Ground-state bootstrap of a Fermi–Pasta–Ulam–Tsingou chain with fixed ends

On the whole of ℝ³, with ħ = 1, H = ½(p_x² + p_y² + p_z²) + V and
  V = 0.5[x² + (y − x)² + (z − y)² + z²] + [x⁴ + (y − x)⁴ + (z − y)⁴ + z⁴] − 2y².
Bound the ground energy E₀ on both sides.

Bounds, including derived ones, are rounded outwards (lower ones down, upper ones up). Widths, growth factors and percentages come from the printed numbers.

Expanded, V = 2x⁴ − 4x³y + 6x²y² − 4xy³ + 2y⁴ − 4y³z + 6y²z² − 4yz³ + 2z⁴ + x² − xy − y² − yz + z². The ground state is invariant under (x, y, z) → (−x, −y, −z) and (x, z) → (z, x). The partial derivatives of V are
  V_x = 8x³ − 12x²y + 12xy² − 4y³ + 2x − y
  V_y = −4x³ + 12x²y − 12xy² + 8y³ − 12y²z + 12yz² − 4z³ − x − 2y − z
  V_z = −4y³ + 12y²z − 12yz² + 8z³ − y + 2z
Stationarity, ⟨[H, O]⟩ = 0, gives
  O = xp_x: ⟨p_x²⟩ = 8⟨x⁴⟩ − 12⟨x³y⟩ + 12⟨x²y²⟩ − 4⟨xy³⟩ + 2⟨x²⟩ − ⟨xy⟩
  O = yp_y: ⟨p_y²⟩ = −4⟨x³y⟩ + 12⟨x²y²⟩ − 12⟨xy³⟩ + 8⟨y⁴⟩ − 12⟨y³z⟩ + 12⟨y²z²⟩ − 4⟨yz³⟩ − ⟨xy⟩ − 2⟨y²⟩ − ⟨yz⟩
  O = xp_y − yp_x: −4⟨x⁴⟩ + 4⟨x³y⟩ − 4⟨xy³⟩ − 12⟨xy²z⟩ + 12⟨xyz²⟩ − 4⟨xz³⟩ + 4⟨y⁴⟩ − ⟨x²⟩ − 4⟨xy⟩ − ⟨xz⟩ + ⟨y²⟩ = 0
  O = yp_z − zp_y: 4⟨x³z⟩ − 12⟨x²yz⟩ + 12⟨xy²z⟩ − 4⟨y⁴⟩ + 4⟨y³z⟩ − 4⟨yz³⟩ + 4⟨z⁴⟩ + ⟨xz⟩ − ⟨y²⟩ + 4⟨yz⟩ + ⟨z²⟩ = 0
So E₀ = ⟨ε⟩, with ε = 6x⁴ − 12x³y + 18x²y² − 12xy³ + 6y⁴ − 12y³z + 18y²z² − 12yz³ + 6z⁴ + 2x² − 2xy − 2y² − 2yz + 2z².

Every state has ⟨O†O⟩ ≥ 0, and the ground state also has ⟨O†[H, O]⟩ ≥ 0, as O cannot lower its energy. For O = ∂_x + W, with a polynomial W, these are ⟨P⟩ ≥ 0 and ⟨N⟩ ≥ 0, where
  P = xV_x + W² − W_x, N = ½V_xx − 2WV_x + 0.5|∇W|², and likewise in the other variables.

From below:
  O = ∂_x + 2.6x − 1.1y − 0.3z: P₁ = 8x⁴ − 12x³y + 12x²y² − 4xy³ + 8.76x² − 6.72xy − 1.56xz + 1.21y² + 0.66yz + 0.09z² − 2.6
  O = ∂_y − 1.1x + 1.3y − 1.1z: P₂ = −4x³y + 12x²y² − 12xy³ + 8y⁴ − 12y³z + 12y²z² − 4yz³ + 1.21x² − 3.86xy + 2.42xz − 0.31y² − 3.86yz + 1.21z² − 1.3
  O = ∂_z − 0.3x − 1.1y + 2.6z: P₃ = −4y³z + 12y²z² − 12yz³ + 8z⁴ + 0.09x² + 0.66xy − 1.56xz + 1.21y² − 6.72yz + 8.76z² − 2.6
  ε − 0.5P₁ − 0.5P₂ − 0.5P₃ = 2x⁴ − 4x³y + 6x²y² − 4xy³ + 2y⁴ − 4y³z + 6y²z² − 4yz³ + 2z⁴ − 3.03x² + 2.96xy + 0.35xz − 3.055y² + 2.96yz − 3.03z² + 3.25
This equals 0.6 + vᵀGv, where the positive pivots of G's Gaussian elimination show that it is a sum of squares:
  v = (z², yz, y², xz, xy, x², 1), G = [2, −2, 0.93, 0, 0.08, −0.11, −1.515; −2, 4.14, −2, −0.08, 0, 0.08, 1.48; 0.93, −2, 2, 0, −2, 0.93, −1.5275; 0, −0.08, 0, 0.22, −0.08, 0, 0.175; 0.08, 0, −2, −0.08, 4.14, −2, 1.48; −0.11, 0.08, 0.93, 0, −2, 2, −1.515; −1.515, 1.48, −1.5275, 0.175, 1.48, −1.515, 2.65], pivots ≈ 2.0, 2.1, 1.0, 0.22, 0.16, 1.0, 0.056
Hence E₀ ≥ 0.6.

From above:
  O = ∂_x + 4.1x − 0.4y − 0.3z: N₄ = −65.6x⁴ + 104.8x³y + 4.8x³z − 108x²y² − 7.2x²yz + 42.4xy³ + 7.2xy²z − 3.2y⁴ − 2.4y³z − 4.4x² − 2.2xy + 1.2xz + 5.2y² − 0.6yz + 9.53
  O = ∂_y − 0.4x + 3.7y − 0.4z: N₅ = −3.2x⁴ + 39.2x³y − 3.2x³z − 98.4x²y² + 9.6x²yz + 95.2xy³ − 19.2xy²z + 9.6xyz² − 3.2xz³ − 59.2y⁴ + 95.2y³z − 98.4y²z² + 39.2yz³ − 3.2z⁴ + 5.2x² − 6.2xy − 1.6xz + 26.8y² − 6.2yz + 5.2z² + 6.005
  O = ∂_z − 0.3x − 0.4y + 4.1z: N₆ = −2.4xy³ + 7.2xy²z − 7.2xyz² + 4.8xz³ − 3.2y⁴ + 42.4y³z − 108y²z² + 104.8yz³ − 65.6z⁴ − 0.6xy + 1.2xz + 5.2y² − 2.2yz − 4.4z² + 9.53
  −ε − 0.124N₄ − 0.125N₅ − 0.124N₆ = 2.5344x⁴ − 5.8952x³y − 0.1952x³z + 7.692x²y² − 0.3072x²yz − 4.86xy³ + 0.6144xy²z − 0.3072xyz² − 0.1952xz³ + 2.1936y⁴ − 4.86y³z + 7.692y²z² − 5.8952yz³ + 2.5344z⁴ − 2.1044x² + 3.1222xy − 0.0976xz − 2.6396y² + 3.1222yz − 2.1044z² − 3.114065
This equals −4.4 + vᵀGv:
  v = (z², yz, y², xz, xy, x², 1), G = [2.5344, −2.9476, 1.14, −0.0976, 0.15, −0.411, −1.0522; −2.9476, 5.412, −2.43, −0.3036, 0.15, 0.15, 1.5611; 1.14, −2.43, 2.1936, 0.1572, −2.43, 1.14, −1.3198; −0.0976, −0.3036, 0.1572, 0.822, −0.3036, −0.0976, −0.0488; 0.15, 0.15, −2.43, −0.3036, 5.412, −2.9476, 1.5611; −0.411, 0.15, 1.14, −0.0976, −2.9476, 2.5344, −1.0522; −1.0522, 1.5611, −1.3198, −0.0488, 1.5611, −1.0522, 1.285935], pivots ≈ 2.5, 2.0, 1.1, 0.73, 0.19, 0.13, 0.027
Hence E₀ ≤ 4.4.

Give weight 1 to x, y and z and weight 2 to each momentum. Both conditions, for all O up to a total weight, and stationarity, for products of two such O, form a semidefinite program in the moments. Its least and greatest ⟨H⟩ bound E₀, and its duals are checked exactly. The width between the bounds is relative to the zero-point energy, E₀ − min V ≈ 4.81.

constraints | free moments | lower | upper | width | seconds
⟨V⟩ with position moments only | 13 | −2.2501 | none | — | 0.02
weight 2, without ⟨O†[H, O]⟩ ≥ 0 | 12 | 0.94 | none | — | 0.03
weight 2 (13 operators) | 12 | 0.94 | 3.77 | 0.59 | 0.05
weight 3 (32 operators) | 32 | 2.540 | 2.75 | 0.044 | 0.1
weight 4 (71 operators) | 65 | 2.55738 | 2.568 | 0.0022 | 0.8
weight 5 (140 operators) | 129 | 2.5577287 | 2.557783 | 1.1×10⁻⁵ | 7
weight 6 (259 operators) | 225 | 2.55773106 | 2.55773147 | 8.5×10⁻⁸ | 79

Trial states give E₀ ≤ 3.21 (Hartree product) and E₀ ≤ 2.55773131 (24 oscillator states a variable). The bootstrap's upper bound passes the first at weight 3.

With constraints left out at weight 4, each bound's distance from the opposite end of the best interval, [2.55773106, 2.55773131], grows by the factor in brackets:

restriction | lower | upper
momenta appear in no product | 2.525 (×93) | 3.47 (×89)
no product of two momenta | 2.5560 (×4.9) | 2.578 (×2.0)
no O above weight 2 mixes three variables | 2.55719 (×1.5) | 2.571 (×1.3)
⟨O†[H, O]⟩ ≥ 0 only to weight 3, stationarity kept | 2.540 (×50) | 2.75 (×19)
⟨O†O⟩ only to weight 3 | 2.546 (×33) | 2.642 (×8.2)

The same constraints bound other means. The further columns are uncertified.

mean of | certified at weight 4 | a loose optimum at weight 2, without ⟨O†[H, O]⟩ ≥ 0 | Hartree product state
x² | [0.3123, 0.3210] | 0.73 | 0.24
y² | [0.664, 0.696] | 2.26 | 0.38
xy | [0.297, 0.315] | 1.10 | 0.12
xz | [0.1482, 0.1581] | 0.55 | 0.071
x⁴ | [0.2536, 0.2636] | 0.53 | 0.15
p_x² | [1.445, 1.460] | 1.30 | 1.52

The covariance of x and y is in [0.297, 0.315], so they are correlated. A Gaussian with variances 0.17, 0.19 and 0.17, centred at (0.23, 0.37, 0.23), gives E₀ ≤ 3.228, above the best upper bound by 14% of the zero-point energy. The harmonic approximation min V + ½Σω, with min V ≈ −2.25 and ω ≈ 1.93, 4.47, 5.68, gives 3.79, which is provably too high.